80 spins with all-to-all anisotropic exchange: bounds from sums of squares

80 spins ½ in a fully symmetric state have antiferromagnetic couplings along x and antiferromagnetic ones along y, in a field (15, 0, 150). On the 81 states of S = 40, with [S_x, S_y] = iS_z,
H = 2 S_x² + S_y² − 15 S_x − 150 S_z.
Bound the lowest eigenvalue E.

Bounds are rounded outwards (lower ones down, upper ones up). Gaps and percentages come from the printed numbers, unless stated otherwise.

A coherent state along the unit vector n has ⟨S_x²⟩ = 1580 n_x² + 20, so ⟨H⟩ = 3160 n_x² + 1580 n_y² − 600 n_x − 6000 n_z + 60. At n = (0.049, 0, √0.997599), E ≤ −5954.60. At the unrounded minimum the curvatures of ⟨H⟩/S are 229.2 and 307.8, so harmonic fluctuations would lower its −5954.606 by (√307.8 − √229.2)²/4, to −5956.052 (uncertified). With m the projection on the unrounded best n, the states m = 39 and 38 lie 268 and 534 above m = 40, and |⟨40|H|38⟩| ≈ 28.0. Mixing m ≥ 38 gives E ≤ −5956.067 and m ≥ 36 gives E ≤ −5956.079.

Berezin–Lieb. H is an integral over coherent-state projectors, which resolve the identity, of a function found by S_x → 41 n_x and S_x² → 41·41.5 n_x² − 20.5. So E is at least that function's minimum on the sphere. The function is 3403 n_x² + 1701.5 n_y² − 615 n_x − 6150 n_z − 61.5. Adding 3079.715 (n² − 1) and completing squares, E ≥ −61.5 − 3079.715 − 307.5²/6482.715 − 3075²/3079.715 ≥ −6226.10.

Real squares. Adding 1.854 times the Casimir S_x² + S_y² + S_z² = 1640 gives H + 3040.56 = 3.854 S_x² + 2.854 S_y² + 1.854 S_z² − 15 S_x − 150 S_z. Completing each square, E ≥ −3040.56 − 7.5²/3.854 − 75²/1.854 ≥ −6089.14. Equality would need the sharp values S_x ≈ 1.95, S_y = 0 and S_z ≈ 40.5, against ΔS_x ΔS_y ≥ |⟨S_z⟩|/2 ≈ 20.25.

Complex squares are positive too, and bring in the commutators:
A = 3.83621 S_x + 3.29666 iS_y − 7.46159, A†A = 14.7165071641 S_x² + 10.8679671556 S_y² − 57.2484523478 S_x − 12.6466800586 S_z + 55.6753253281,
B = 1.83621 S_z − 0.07682 iS_y − 73.35167, B†B = 0.0059013124 S_y² + 3.3716671641 S_z² − 0.1410576522 S_x − 269.3781399414 S_z + 5380.4674917889.
With 1.83621 times the Casimir,
H + 3011.3844 = 3.83621 S_x² + 2.83621 S_y² + 1.83621 S_z² − 15 S_x − 150 S_z = A†A/3.83621 + B†B/1.83621 + r S_y² − 7.46159²/3.83621 − 73.35167²/1.83621,
where r = 2.83621 − 3.29666²/3.83621 − 0.07682²/1.83621 ≈ 2.6×10⁻⁷ > 0. So E ≥ −3011.3844 − 7.46159²/3.83621 − 73.35167²/1.83621 ≥ −5956.101.

Diagonalization gives E ≤ −5956.07928, which is about 1.47 below the best coherent state's −5954.606. Gaps are shares of that 1.47. The ground state's unrounded moments give ⟨A†A/3.83621⟩ ≈ 0.00032, ⟨B†B/1.83621⟩ ≈ 0.021 and ⟨r S_y²⟩ ≈ 6.0×10⁻⁶. The harmonic estimate is too high by 1.9%. The best sums of squares of polynomials of degree d in the spin give these bounds, beside the (uncertified) moments of their dual solutions. Each row has its own certificate, which isn't printed, so d = 1 can beat the rounded squares above.
d | operators | E ≥ | gap | ⟨S_x²⟩ | ⟨S_y²⟩ | ⟨S_z²⟩ | ⟨S_x⟩ | ⟨S_z⟩ | time
1 | 4 | −5956.10020 | 1.4% | 20.95 | 23.24 | 1595.81 | 1.95 | 39.95 | 20 ms
2 | 9 | −5956.07929 | 0.00068% | 20.98 | 23.19 | 1595.82 | 1.95 | 39.95 | 60 ms
exact | – | −5956.07929 | – | 20.98 | 23.19 | 1595.82 | 1.95 | 39.95 | –

For other spins, with the linear terms multiplied by S/40, the energy, that scale and each method's gap are below. The row S = 40 uses the figures above, and the others unrounded ones.
S | E ≤ | scale | Berezin–Lieb | real squares | d = 1 | d = 2
10 | −361.29 | 0.366 | 18741% | 8994% | 5.7% | ≤0.01%
20 | −1474.41 | 0.735 | 18466% | 9019% | 2.8% | ≤0.01%
40 | −5956.07 | 1.47 | 18369% | 9052% | 1.4% | 0.00068%
80 | −23941.18 | 2.95 | 18263% | 9040% | 0.71% | ≤0.01%